Ground-state bootstrap of a chain of double wells

On the whole of ℝ³, with ħ = 1, H = ½(p_x² + p_y² + p_z²) + V and
  V = −0.5(x² + y² + z²) + 0.1(x⁴ + y⁴ + z⁴) + 0.5(y² − z²)² + (x² − y²)² + 0.25x.
Bound the ground energy E₀ on both sides.

Bounds, including derived ones, are rounded outwards (lower ones down, upper ones up). Widths and growth factors come from the printed numbers, and keep two significant digits.

Expanded, V = 1.1x⁴ − 2x²y² + 1.6y⁴ − y²z² + 0.6z⁴ − 0.5x² − 0.5y² − 0.5z² + 0.25x. The ground state is invariant under z → −z and y → −y. The partial derivatives of V are
  V_x = 4.4x³ − 4xy² − x + 0.25
  V_y = −4x²y + 6.4y³ − 2yz² − y
  V_z = −2y²z + 2.4z³ − z
Stationarity, ⟨[H, O]⟩ = 0, gives
  O = xp_x: ⟨p_x²⟩ = 4.4⟨x⁴⟩ − 4⟨x²y²⟩ − ⟨x²⟩ + 0.25⟨x⟩
  O = yp_y: ⟨p_y²⟩ = −4⟨x²y²⟩ + 6.4⟨y⁴⟩ − 2⟨y²z²⟩ − ⟨y²⟩
  O = zp_z: ⟨p_z²⟩ = −2⟨y²z²⟩ + 2.4⟨z⁴⟩ − ⟨z²⟩
  O = p_x: 4.4⟨x³⟩ − 4⟨xy²⟩ − ⟨x⟩ + 0.25 = 0
So E₀ = ⟨ε⟩, with ε = 3.3x⁴ − 6x²y² + 4.8y⁴ − 3y²z² + 1.8z⁴ − x² − y² − z² + 0.375x.

Every state has ⟨O†O⟩ ≥ 0, and the ground state also has ⟨O†[H, O]⟩ ≥ 0, as O cannot lower its energy. For O = ∂_x + W, with a polynomial W, these are ⟨P⟩ ≥ 0 and ⟨N⟩ ≥ 0, where
  P = xV_x + W² − W_x, N = ½V_xx − 2WV_x + 0.5|∇W|², and likewise in the other variables.

From below:
  O = ∂_x + 0.1 + 0.2x − 0.3x² + 0.2y²: P₁ = 4.49x⁴ − 4.12x²y² + 0.04y⁴ − 0.12x³ + 0.08xy² − 1.02x² + 0.04y² + 0.89x − 0.19
  O = ∂_y + 0.2y: P₂ = −4x²y² + 6.4y⁴ − 2y²z² − 0.96y² − 0.2
  O = ∂_z + 0.2z: P₃ = −2y²z² + 2.4z⁴ − 0.96z² − 0.2
  ε − 0.5P₁ − 0.5P₂ − 0.5P₃ = 1.055x⁴ − 1.94x²y² + 1.58y⁴ − y²z² + 0.6z⁴ + 0.06x³ − 0.04xy² − 0.49x² − 0.54y² − 0.52z² − 0.07x + 0.295
This equals −1.9 + vᵀGv, where the positive pivots of G's Gaussian elimination show that it is a sum of squares:
  v = (z², y², x², x, 1), G = [0.6, −0.5, 0, 0, −0.26; −0.5, 1.58, −0.97, −0.02, −0.27; 0, −0.97, 1.055, 0.03, −0.25; 0, −0.02, 0.03, 0.01, −0.035; −0.26, −0.27, −0.25, −0.035, 2.195], pivots ≈ 0.60, 1.2, 0.25, 0.0089, 0.13
Hence E₀ ≥ −1.9.

From above:
  O = ∂_x + 6x: N₄ = −52.8x⁴ + 48x²y² + 18.6x² − 2y² − 3x + 17.5
  O = ∂_y + 7.3y: N₅ = 58.4x²y² − 93.44y⁴ + 29.2y²z² − 2x² + 24.2y² − z² + 26.145
  O = ∂_z + 4.5z: N₆ = 18y²z² − 21.6z⁴ − y² + 12.6z² + 9.625
  −ε − 0.065N₄ − 0.053N₅ − 0.086N₆ + 0.02V_x = 0.132x⁴ − 0.2152x²y² + 0.15232y⁴ − 0.0956y²z² + 0.0576z⁴ + 0.088x³ − 0.08xy² − 0.103x² − 0.0666y² − 0.0306z² − 0.2x − 3.345935
This equals −4.2 + vᵀGv:
  v = (z², y², x², x, 1), G = [0.0576, −0.0478, 0, 0, −0.0153; −0.0478, 0.15232, −0.1076, −0.04, −0.0333; 0, −0.1076, 0.132, 0.044, −0.08; 0, −0.04, 0.044, 0.057, −0.1; −0.0153, −0.0333, −0.08, −0.1, 0.854065], pivots ≈ 0.058, 0.11, 0.029, 0.042, 0.10
Hence E₀ ≤ 4.2.

Give weight 1 to x, y and z and weight 2 to each momentum. Both conditions, for all O up to a total weight, and stationarity, for products of two such O, form a semidefinite program in the moments. Its least and greatest ⟨H⟩ bound E₀, and its duals are checked exactly. The width between the bounds is relative to the zero-point energy, E₀ − min V ≈ 3.42.

constraints | free moments | lower | upper | width | seconds
⟨V⟩ with position moments only | 13 | −2.2763 | none | — | 0.02
weight 2, without ⟨O†[H, O]⟩ ≥ 0 | 12 | −1.73 | none | — | 0.02
weight 2 (13 operators) | 17 | −1.73 | 3.82 | 1.6 | 0.04
weight 3 (32 operators) | 45 | 1.082 | 2.09 | 0.29 | 0.1
weight 4 (71 operators) | 85 | 1.1408 | 1.27 | 0.038 | 0.9
weight 5 (140 operators) | 165 | 1.14457 | 1.1469 | 6.8×10⁻⁴ | 8

Trial states give E₀ ≤ 1.200 (Hartree product) and E₀ ≤ 1.14477 (24 oscillator states a variable). The bootstrap's upper bound passes the first at weight 5.

With constraints left out at weight 4, each bound's distance from the opposite end of the best interval, [1.14457, 1.14477], grows by the factor in brackets:

restriction | lower | upper
momenta appear in no product | 1.062 (×21) | 3.81 (×21)
no O above weight 2 mixes three variables | 1.1405 (×1.1) | 1.29 (×1.2)
⟨O†O⟩ only without momenta | −0.86 (×500) | 2.48 (×11)
⟨O†[H, O]⟩ ≥ 0 only to weight 3, stationarity kept | 1.082 (×16) | 2.09 (×7.5)
no O of weight 4 acts on z | 1.117 (×7.0) | 1.67 (×4.2)

The same constraints bound other means. The further columns are uncertified.

mean of | certified at weight 4 | a loose optimum at weight 2, without ⟨O†[H, O]⟩ ≥ 0 | Hartree product state
x | [−0.234, −0.157] | −0.011 | −0.15
x² | [0.432, 0.503] | 2.59 | 0.41
y² | [0.389, 0.471] | 2.59 | 0.37
z² | [0.498, 0.567] | 2.59 | 0.49
x²y² | [0.22, 0.35] | 6.72 | 0.15
y²z² | [0.22, 0.36] | 6.72 | 0.18
x²z² | [0.22, 0.35] | 6.72 | 0.20
x⁴ | [0.47, 0.62] | 6.72 | 0.40
p_x² | [0.707, 0.803] | 0.096 | 0.73

The covariance of x² and y² is in [−0.02, 0.19], which leaves its sign open. O = z − 0.03xz + 0.04x²z + 0.09y²z − 0.1z³ has zero mean, ⟨O[H, O]⟩ ≤ 0.4392 and ⟨O²⟩ ≥ 0.4442, so E₁ − E₀ ≤ 0.989 (diagonalization gives 0.919). The variance of y is at least 0.389, so the dipole sum rule makes its polarizability at least 4 × 0.389² ≥ 0.605.